Adsorbed layer on the honeycomb lattice, with a hard core, V₅, V₆ and V₇

The infinite honeycomb lattice consists of the integer points (x, y) with x − y not divisible by 3, with metric R² = x² + xy + y². Each site has an occupation n = 0 or 1, and H = Σ V nᵢnⱼ, counting each pair once, with couplings labelled by symmetry class. No two particles may form a pair of class 1, 2, 3 or 4. The particles model adatoms on the threefold hollows of a close-packed layer, ignoring any lower symmetry of the substrate.

class | R² | example | pairs per site
1 | 1 | (1,0) to (0,1) | 3/2
2 | 3 | (2,0) to (0,1) | 3
3 | 4 | (−1,0) to (1,0) | 3/2
4 | 7 | (−2,0) to (0,1) | 3
5 | 9 | (−2,0) to (1,0) | 3
6 | 12 | (−2,0) to (0,2) | 3
7 | 13 | (4,0) to (0,1) | 3

Bound the least energy per site E₀ at each coverage θ from 0 to close packing, for (V₅, V₆, V₇) = (5, 3, 3), (6, 5, 1), (3, 1, −3), (3, 1, 2) and (10, 5, 4).

With spatial averages θ = ⟨n⟩ and P = ⟨nᵢnⱼ⟩, the energy per site is E = 3V₅P₅ + 3V₆P₆ + 3V₇P₇. An inequality that holds in every state of a small cluster can be averaged over all the cluster's symmetry images. That makes it a linear constraint on these moments in any configuration, periodic or not. Below, a, b, c, … are the values on a cluster's sites, in order, and brackets give the classes of their pairs. Coexisting domains of two structures attain the chord between their points (θ, E). Kanamori's method proves a chord to be E₀ by writing E minus the chord as a sum of nonnegative terms.

For (5, 3, 3), E = 15P₅ + 9P₆ + 9P₇. A search of periodic cells suggests these structures, with moments (θ, P₅, P₆, P₇):
I: the empty lattice; (0, 0, 0, 0); E = 0
II: particles only at (4,−3), (0,1), (5,1), (0,5), with periods (9,0), (0,9) (54-site 3√3×3√3 cell); (2/27, 0, 0, 0); E = 0
III: particles only where 4x − y ≡ 1, 17 mod 36 (24-site cell); (1/12, 0, 0, 1/72); E = 1/8
IV: particles only where 7x − y ≡ 1, 5 mod 30 (20-site cell); (1/10, 0, 1/30, 1/60); E = 9/20
V: particles only where 7x − y ≡ 1, 5 mod 24 (16-site cell); (1/8, 1/24, 0, 1/24); E = 1
VI: particles only at (0,1), with periods (3,0), (0,3) (6-site √3×√3 cell); (1/6, 1/6, 0, 0); E = 5/2

Chord I–II is exact, as E = 15P₅ + 9P₆ + 9P₇ ≥ 0.
On the 20-site cluster a (2,−2), b (3,−2), c (0,−1), d (1,−1), e (3,−1), f (4,−1), g (−1,0), k (1,0), l (2,0), m (4,0), o (−1,1), p (0,1), r (2,1), s (3,1), t (−2,2), u (0,2), v (1,2), w (3,2), β (−1,3), γ (1,3), add these lines, whose means follow the arrows:
  −(o + s) − 3(c + f + g + m) − 4(a + b + d + e + k + l + p + r + u + v) → −54θ
  4(ar + bp + ce + df + dv + eu) + 3(cu + fv + gl + km) + 2(ao + bs + dt + ew) + gβ + mγ + or + ps → 48P₅
  4(au + bv) + 3(am + bg + cr + fp + gv + mu) + 2(ds + eo) − (oγ + sβ) → 28P₆
  4(as + av + bo + bu) + 3(cv + dm + eg + fu + gr + mp) + cβ + fγ → 36P₇
  2cf − 2os → 0, in a further class 8, with R² = 16
  2(aw + bt + cm + fg) − (cγ + fβ) − 3(ow + st) → 0, in a further class 10, with R² = 21
  2gm − 2tw → 0, in a further class 11, with R² = 25
Over 201 allowed states the least sum is −4, so L₁ = 2 − 27θ + 24P₅ + 14P₆ + 18P₇ ≥ 0.
Chord II–III is exact, as E − ((27/2)θ − 1) = (1/2)L₁ + 3P₅ + 2P₆ ≥ 0.
On the 13-site cluster a (2,−2), b (3,−2), c (0,−1), d (1,−1), e (3,−1), f (−1,0), g (1,0), k (2,0), l (−1,1), m (0,1), o (2,1), p (0,2), r (1,2) [57 pairs excluded; al, ao, bm, ce, cp, dr, ep, fk, lo in class 5; ap, bf, br, co, el, fr in 6; ar, bl, bp, cr, ef, fo in 7], the integer N = a+b+c+d+e+f+g+k+l+m+o+p+r has ⟨N⟩ = 13θ and ⟨N²⟩ = 13θ + 18P₅ + 12P₆ + 12P₇, so (N−1)(N−2) ≥ 0 gives L₂ = 1 − 13θ + 9P₅ + 6P₆ + 6P₇ ≥ 0.
Chord III–IV is exact, as E − ((39/2)θ − 3/2) = (3/2)L₂ + (3/2)P₅ ≥ 0.
On a (2,−2), b (0,−1), c (1,−1), d (3,−1), e (−1,0), f (1,0), g (2,0), k (−1,1), l (0,1), m (2,1), o (0,2), p (1,2) [50 pairs excluded; ak, am, bd, bo, cp, do, eg, km in 5; ao, bm, dk, ep in 6; ap, bp, de, em in 7], N = a+b+c+d+e+f+g+k+l+m+o+p has ⟨N⟩ = 12θ and ⟨N²⟩ = 12θ + 16P₅ + 8P₆ + 8P₇, so (N−1)(N−2) ≥ 0 gives L₃ = 1 − 12θ + 8P₅ + 4P₆ + 4P₇ ≥ 0.
Chord IV–V is exact, as E − (22θ − 7/4) = L₂ + (3/4)L₃ ≥ 0.
On a (0,−1), b (1,−1), c (−1,0), d (1,0), e (2,0), f (−1,1), g (0,1), k (2,1), l (0,2), m (1,2) [ab, ac, ad, ae, af, ag, bc, bd, be, bf, bg, bk, bl, cd, cf, cg, cl, de, df, dg, dk, dl, dm, ef, eg, ek, el, em, fg, fl, fm, gk, gl, gm, kl, km, lm excluded; al, bm, ce, fk in 5; ak, cm in 6; am, ck in 7], N = a+b+c+d+e+f+g+k+l+m has ⟨N⟩ = 10θ and ⟨N²⟩ = 10θ + 8P₅ + 4P₆ + 4P₇, so (N−1)(N−2) ≥ 0 gives L₄ = 1 − 10θ + 4P₅ + 2P₆ + 2P₇ ≥ 0.
On a (0,−1), b (1,−1), c (−1,0), d (1,0), e (2,0), f (−1,1), g (0,1), k (2,1), l (−2,2), m (0,2), o (−2,3) [42 pairs excluded; am, bl, ce, do, fk in 5; ak, ao, el, ko in 6; bo, ck, eo, kl in 7], N = a+b+c+d+e+f+g+k+l+m+o has ⟨N⟩ = 11θ and ⟨N²⟩ = 11θ + 10P₅ + 8P₆ + 8P₇, so (N−1)(N−2) ≥ 0 gives L₅ = 1 − 11θ + 5P₅ + 4P₆ + 4P₇ ≥ 0.
Chord V–VI is exact, as E − (36θ − 7/2) = (5/2)L₄ + L₅ ≥ 0.
On (1,0), (4,0), (0,2) [ac excluded; ab in 5; bc in 6], (a−b+c)(a−b+c−1) ≥ 0 gives L₆ = θ − P₅ − P₆ ≥ 0.
On a (1,−1), b (1,0), c (4,0), d (0,1) [ab, ad, bd excluded; bc in 5; ac, cd in 7], N = a+b−c+d has ⟨N⟩ = 2θ and ⟨N²⟩ = 4θ − 2P₅ − 4P₇, so N(N−1) ≥ 0 gives L₇ = θ − P₅ − 2P₇ ≥ 0.
Also 1/6 − θ = (1/6)L₄ + (1/2)L₆ + (1/6)L₇ + (1/6)P₆, so VI is close-packed.

So at chemical potential μ the ground state has θ = 2/27 for 0 < μ < 27/2, θ = 1/12 for 27/2 < μ < 39/2, θ = 1/10 for 39/2 < μ < 22 and θ = 1/8 for 22 < μ < 36. A linear program at fixed θ also bounds E₀, starting from the range that the one-site moment leaves each term alone (Fréchet's inequalities). The table gives its bound at the θ of II, III, IV, V and VI as larger clusters are admitted, and the worst gap there, relative to |E| = 5/2 of VI.

θ | 2/27 | 1/12 | 1/10 | 1/8 | 1/6 | gap
each term alone (Fréchet) | 0 | 0 | 0 | 0 | 0 | 100%
plus L on ≤ 3 sites | 0 | 0 | 0 | 0 | 0 | 100%
plus L on ≤ 4 sites | 0 | 0 | 0 | 0 | 0 | 100%
plus L on ≤ 10 sites | 0 | 0 | 0 | 15/16 | 5/2 | 18%
plus L on ≤ 11 sites | 0 | 0 | 9/40 | 1 | 5/2 | 9.0%
plus L on ≤ 12 sites | 0 | 0 | 3/8 | 1 | 5/2 | 5.0%
plus L on ≤ 13 sites | 0 | 1/8 | 9/20 | 1 | 5/2 | 0
plus L on ≤ 20 sites | 0 | 1/8 | 9/20 | 1 | 5/2 | 0

For (6, 5, 1), E = 18P₅ + 15P₆ + 3P₇. The candidates are:
I: θ = 0, E = 0
II: θ = 2/27, E = 0
III: θ = 1/12, E = 1/24
VII: particles only where 4x − y ≡ 1, 17 mod 33 (22-site cell); (1/11, 0, 0, 1/33); E = 1/11
V: θ = 1/8, E = 7/8
VI: θ = 1/6, E = 3

Chord I–II is exact, as E = 18P₅ + 15P₆ + 3P₇ ≥ 0.
Chord II–III is exact, as E − ((9/2)θ − 1/3) = (1/6)L₁ + 14P₅ + (38/3)P₆ ≥ 0.
Chord III–VII is exact, as E − ((13/2)θ − 1/2) = (1/2)L₂ + (27/2)P₅ + 12P₆ ≥ 0.
On a (2,−2), b (0,−1), c (1,−1), d (3,−1), e (−2,0), f (−1,0), g (1,0), k (2,0), l (−1,1), m (0,1), o (2,1), p (−2,2), r (0,2), s (1,2), t (−2,3), u (−1,3), add:
  t + u − (b + c + d + e + f + g + k + l + m + o + p + r + s) → −11θ
  2bd + br + cp + cs + dr + eg + fk + lo + ps − gt → 9P₅
  2ae + bo + dl + er + fs + kp + ot − (bt + cu) → 6P₆
  bs + df + fo + op − (bu + ct + eu + kt) → 0, in class 7
  ek − du → 0, in class 8
  dp + es − 2au → 0, in a further class 9, with R² = 19
  2de + eo − dt − 2at → 0, in class 10
Over 85 allowed states the least sum is −1, so L₈ = 1 − 11θ + 9P₅ + 6P₆ ≥ 0.
Chord VII–V is exact, as E − (23θ − 2) = (1/2)L₂ + (3/2)L₈ + 3P₆ ≥ 0.
Chord V–VI is exact, as E − (51θ − 11/2) = (11/2)L₄ + 4L₇ + 4P₆ ≥ 0.
So θ = 2/27 for 0 < μ < 9/2, θ = 1/12 for 9/2 < μ < 13/2, θ = 1/11 for 13/2 < μ < 23 and θ = 1/8 for 23 < μ < 51. At θ = 1/6 the linear program's bound, with Fréchet's inequalities always kept, drops from 3 to 29/12 without L₄ and 19/9 without L₇. No other single L matters there.

For (3, 1, −3), E = 9P₅ + 3P₆ − 9P₇. The candidates are:
I: θ = 0, E = 0
VIII: particles only where 2x + 7y ≡ 1, 14 mod 36 (24-site cell); (1/12, 0, 0, 1/24); E = −3/8
V: θ = 1/8, E = 0
VI: θ = 1/6, E = 3/2

Chord I–VIII is exact, as E + (9/2)θ = (9/2)L₇ + (27/2)P₅ + 3P₆ ≥ 0.
On a (0,−1), b (1,−1), c (3,−1), d (4,−1), e (−1,0), f (1,0), g (2,0), k (4,0), l (−1,1), m (0,1), o (2,1), p (3,1), r (0,2), s (1,2), t (−1,3), u (1,3), add:
  a + d + e + k − (b + c + f + g + l + m + o + p + r + s + t + u) → −8θ
  2(ar + ds) + bs + cr + fu + gt + lo + mp − (eg + fk) → 8P₅
  bp + bt + cl + cu + lu + pt − (ao + dm + es + kr) → 2P₆
  −(as + at + bk + ce + dr + du + eo + km) → −8P₇
  bu + ct + lp − 3ad → 0, in class 8
  2(au + dt) − (ak + de + ep + kl) → 0, in class 10
Over 94 allowed states the least sum is −1, so L₉ = 1 − 8θ + 8P₅ + 2P₆ − 8P₇ ≥ 0.
Chord VIII–V is exact, as E − (9θ − 9/8) = (9/8)L₉ + (3/4)P₆ ≥ 0.
On a (1,−1), b (1,0), c (4,0), d (0,1), e (0,2) [ab, ad, ae, bd, be, de excluded; bc in 5; ce in 6; ac, cd in 7], N = a+b−c+d+e has ⟨N⟩ = 3θ and ⟨N²⟩ = 5θ − 2P₅ − 2P₆ − 4P₇, so N(N−1) ≥ 0 gives L₁₀ = θ − P₅ − P₆ − 2P₇ ≥ 0.
Chord V–VI is exact, as E − (36θ − 9/2) = (9/2)L₄ + 9L₁₀ + 3P₆ ≥ 0.
So θ = 1/12 for −9/2 < μ < 9 and θ = 1/8 for 9 < μ < 36.

For (3, 1, 2), E = 9P₅ + 3P₆ + 6P₇. The candidates are:
I: θ = 0, E = 0
II: θ = 2/27, E = 0
IX: particles only at (2,−3), (−4,1), (0,1), (8,1), (2,3), (2,7), with periods (−4,8), (10,4) (64-site cell); (3/32, 0, 1/24, 0); E = 1/8
X: particles only at (1,0), with periods (2,2), (−2,4) (8-site 2×2 cell); (1/8, 0, 1/8, 0); E = 3/8
VI: θ = 1/6, E = 3/2

Chord I–II is exact, as E = 9P₅ + 3P₆ + 6P₇ ≥ 0.
Chord II–IX is not proved: E − ((108/17)θ − 33/68) = (3/68)L₁ + (27/68)L₂ + (297/68)P₅ + (48/17)P₇ ≥ 0 falls 1/68 short.
Chord IX–X is not proved: E − (8θ − 13/20) = (1/5)L₂ + (9/20)L₃ + (18/5)P₅ + 3P₇ ≥ 0 falls 1/40 short, at moments (1/10, 0, 1/20, 0) for which no structure was found.
Chord X–VI is exact, as E − (27θ − 3) = 3L₄ + 3L₆ ≥ 0.

For (10, 5, 4), E = 30P₅ + 15P₆ + 12P₇. The candidates are:
I: θ = 0, E = 0
II: θ = 2/27, E = 0
III: θ = 1/12, E = 1/6
VII: θ = 1/11, E = 4/11
IV: θ = 1/10, E = 7/10
V: θ = 1/8, E = 7/4
VI: θ = 1/6, E = 5

Chord I–II is exact, as E = 30P₅ + 15P₆ + 12P₇ ≥ 0.
Chord II–III is exact, as E − (18θ − 4/3) = (2/3)L₁ + 14P₅ + (17/3)P₆ ≥ 0.
Chord III–VII is exact, as E − (26θ − 2) = 2L₂ + 12P₅ + 3P₆ ≥ 0.
On a (2,−2), b (3,−2), c (0,−1), d (1,−1), e (3,−1), f (4,−1), g (−1,0), k (1,0), l (2,0), m (4,0), o (−1,1), p (0,1), r (2,1), s (3,1), t (0,2), u (1,2), v (3,2), w (1,3), β (2,3), add:
  −(a + b + c + d + f + m + o + s + v + w) − 2(e + k + l + p + r + t + u) → −24θ
  2et + ao + ar + bp + bs + ce + ct + df + du + ev + fu + km + kw + mw + or + ps + tv → 18P₅
  at + bu + cr + eo + ew + fp + kv + mt + ow → 9P₆
  au + bt + cu + ft + mp + pv → 6P₇
  cw + ov − (dβ + gs) → 0, in class 10
Over 150 allowed states the least sum is −2, so L₁₁ = 2 − 24θ + 18P₅ + 9P₆ + 6P₇ ≥ 0.
Chord VII–IV is exact, as E − (37θ − 3) = L₂ + L₁₁ + 3P₅ ≥ 0.
Chord IV–V is exact, as E − (42θ − 7/2) = (3/2)L₃ + L₁₁ ≥ 0.
Chord V–VI is exact, as E − (78θ − 8) = 8L₄ + 2L₁₀ + P₆ ≥ 0.
So θ = 2/27 for 0 < μ < 18, θ = 1/12 for 18 < μ < 26, θ = 1/11 for 26 < μ < 37, θ = 1/10 for 37 < μ < 42 and θ = 1/8 for 42 < μ < 78.

The searches whose results were kept took 1 s, with candidate clusters and inequalities already listed.